Magnetization steps of spins 3/2 on a 13-site fragment of the body-centred cubic lattice

All 13 sites have spin s = 3/2. H = Σ J Sᵢ·Sⱼ over 15 bonds:
J = 1 on 1–2, 1–3, 2–4, 3–4, 4–6, 5–8, 5–9, 6–9, 6–11, 7–10, 7–11, 8–12, 9–12, 10–13, 11–13
Bound the lowest energy E(S) of each total spin. With M the total Sᶻ, which M are provably the ground state's in H − hM?

Bounds on E(S) are rounded outwards (lower ones down, upper ones up), and the largest ε is rounded up. Gaps, steps and percentages come from the printed numbers.

The polarized state has E(39/2) = 15×2.25 = 33.75. A magnon Σ uᵢS⁻ᵢ lowers this by ε if εuᵢ = Σⱼ J sⱼ(uᵢ − uⱼ). Here Σⱼ J sⱼ is 3 on {1,2,3,5,7,8,10,12,13} and 4.5 on {4,6,9,11}, which leads to ε(ε − 3)³(ε³ − (21/2)ε² + 27ε − 27/4)²(ε³ − 15ε² + (135/2)ε − 351/4) = 0. The largest ε is the top root of ε³ − 15ε² + (135/2)ε − 351/4, just under 7.7552. With each spin split into 2s spins 1/2, magnons are bosons whose hard cores and SᶻSᶻ repulsion (J > 0) only raise the energy, so E(39/2 − k) ≥ 33.75 − 7.7552k, and ε is the saturation field.

For S = 7/2, split H − M into solvable pieces, whose minima add up to a lower bound. S(A) sums the spins on the sites A, and a ⊗ b → c gives the sizes of two spins and of their sum. M′ is a piece's own M:
  S₆·S(4,9,11) is least at 3/2 ⊗ 9/2 → 3: −8.25
  S(1,4)·S(2,3) − M′ is least at 3 ⊗ 3 → 0: −12 − 1×0 = −12; likewise S(5,12)·S(8,9) and S(7,13)·S(10,11)
The pieces' fields total 1 on 1…5, 7…13; 0 on 6. The field missing on single spins costs at most 1×(3/2) = 1.5. The sum is −8.25 − 3×12 − 1.5 = −45.75, so at M = S, E(S) ≥ −45.75 + S.

A moment bound minimizes ⟨H⟩ requiring only ⟨O†O⟩ ≥ 0 for spin polynomials O of a given degree (at degree 3, scalars and vectors on connected sites), and that S² acts as S(S+1) in the moments used. From degree 2 it also uses two facts about a sector's lowest state: ⟨[H, Sᵢ·Sⱼ×Sₖ]⟩ = 0, and ⟨[O, [H, O]]⟩ ≥ 0 for O = Σ c Sᵢ·Sⱼ. At S = 7/2 the sizes are 13 (<0.1 s), 274 (0.2 s) and 541 (0.4 s) moments. Certified bounds on E(S), with the pieces retuned for each S:
S | multiplets | magnons ≥ | pieces ≥ | degree 1 ≥ | degree 2 ≥ | degree 3 ≥ | trial ≤
37/2 | 12 | 25.994 | 25.650 | 5.607 | 25.832 | 25.994 | 25.995
35/2 | 78 | 18.239 | 17.892 | −0.941 | 18.589 | 18.875 | 18.911
33/2 | 364 | 10.484 | 10.392 | −7.098 | 11.890 | 12.241 | 12.312
31/2 | 1352 | 2.729 | 3.750 | −12.873 | 5.659 | 6.045 | 6.140
29/2 | 4212 | −5.026 | −2.250 | −18.276 | −0.148 | 0.257 | 0.379
27/2 | 11,362 | −12.782 | −8.250 | −23.310 | −5.552 | −5.142 | −5.001
25/2 | 27,092 | −20.537 | −14.250 | −27.983 | −10.570 | −10.162 | −10.002
23/2 | 57,915 | −28.292 | −19.261 | −32.296 | −15.212 | −14.811 | −14.633
21/2 | 112,112 | −36.047 | −23.679 | −36.255 | −19.485 | −19.095 | −18.907
19/2 | 197,912 | −43.802 | −27.635 | −39.861 | −23.396 | −23.019 | −22.818
17/2 | 320,112 | −51.558 | −30.996 | −43.117 | −26.946 | −26.587 | −26.375
15/2 | 475,696 | −59.313 | −34.269 | −46.025 | −30.138 | −29.801 | −29.586
13/2 | 649,936 | −67.068 | −36.930 | −48.587 | −32.972 | −32.662 | −32.440
11/2 | 815,112 | −74.823 | −39.250 | −50.804 | −35.447 | −35.169 | −34.947
9/2 | 933,712 | −82.578 | −41.250 | −52.678 | −37.561 | −37.320 | −37.110
7/2 | 966,602 | −90.334 | −42.250 | −54.210 | −39.306 | −39.108 | −38.913
5/2 | 884,520 | −98.089 | −42.750 | −55.401 | −40.673 | −40.521 | −40.371
3/2 | 679,172 | −105.844 | −42.750 | −56.251 | −41.578 | −41.508 | −41.485
1/2 | 369,512 | −113.599 | −42.750 | −54.684 | −40.695 | −40.556 | −40.404

Relative to the spectrum's width, about 33.75 + 41.485 = 75.235, the worst gaps to the trial energies are 97.3% for magnons (at S = 1/2), 6.4% for pieces (at S = 19/2), 27% for degree 1 (at S = 37/2), 0.77% for degree 2 (at S = 23/2) and 0.30% for degree 3 (at S = 11/2).

M = S is lowest wherever its trial energy − hS is below the lower bound − hS′ of every other spin S′. That proves these steps below saturation:
  M = 3/2 between h = 0 and −40.521 + 41.485 = 0.964
  M = 5/2 between h = −40.371 + 41.508 = 1.137 and −39.108 + 40.371 = 1.263
  M = 23/2 between h = −14.633 + 19.095 = 4.462 and −10.162 + 14.633 = 4.471
  M = 25/2 between h = −10.002 + 14.811 = 4.809 and −5.142 + 10.002 = 4.86
  M = 27/2 between h = −5.001 + 10.162 = 5.161 and 0.257 + 5.001 = 5.258
  M = 29/2 between h = 0.379 + 5.142 = 5.521 and 6.045 − 0.379 = 5.666
  M = 31/2 between h = 6.14 − 0.257 = 5.883 and 12.241 − 6.14 = 6.101
  M = 33/2 between h = 12.312 − 6.045 = 6.267 and 18.875 − 12.312 = 6.563
  M = 35/2 between h = 18.911 − 12.241 = 6.67 and 25.994 − 18.911 = 7.083
  M = 37/2 between h = 25.995 − 18.875 = 7.12 and 33.75 − 25.995 = 7.755
The widest of these, at 1/13 of the full M, spans 12% of the saturation field. With the upper and lower bounds swapped, the same test shows that S = 1/2 is never lowest at any h ≥ 0. The table leaves M = 7/2, 9/2, 11/2, 13/2, 15/2, 17/2, 19/2 and 21/2 undecided. The graph is bipartite, so Lieb–Mattis gives S = 3/2 at h = 0 without any numerics.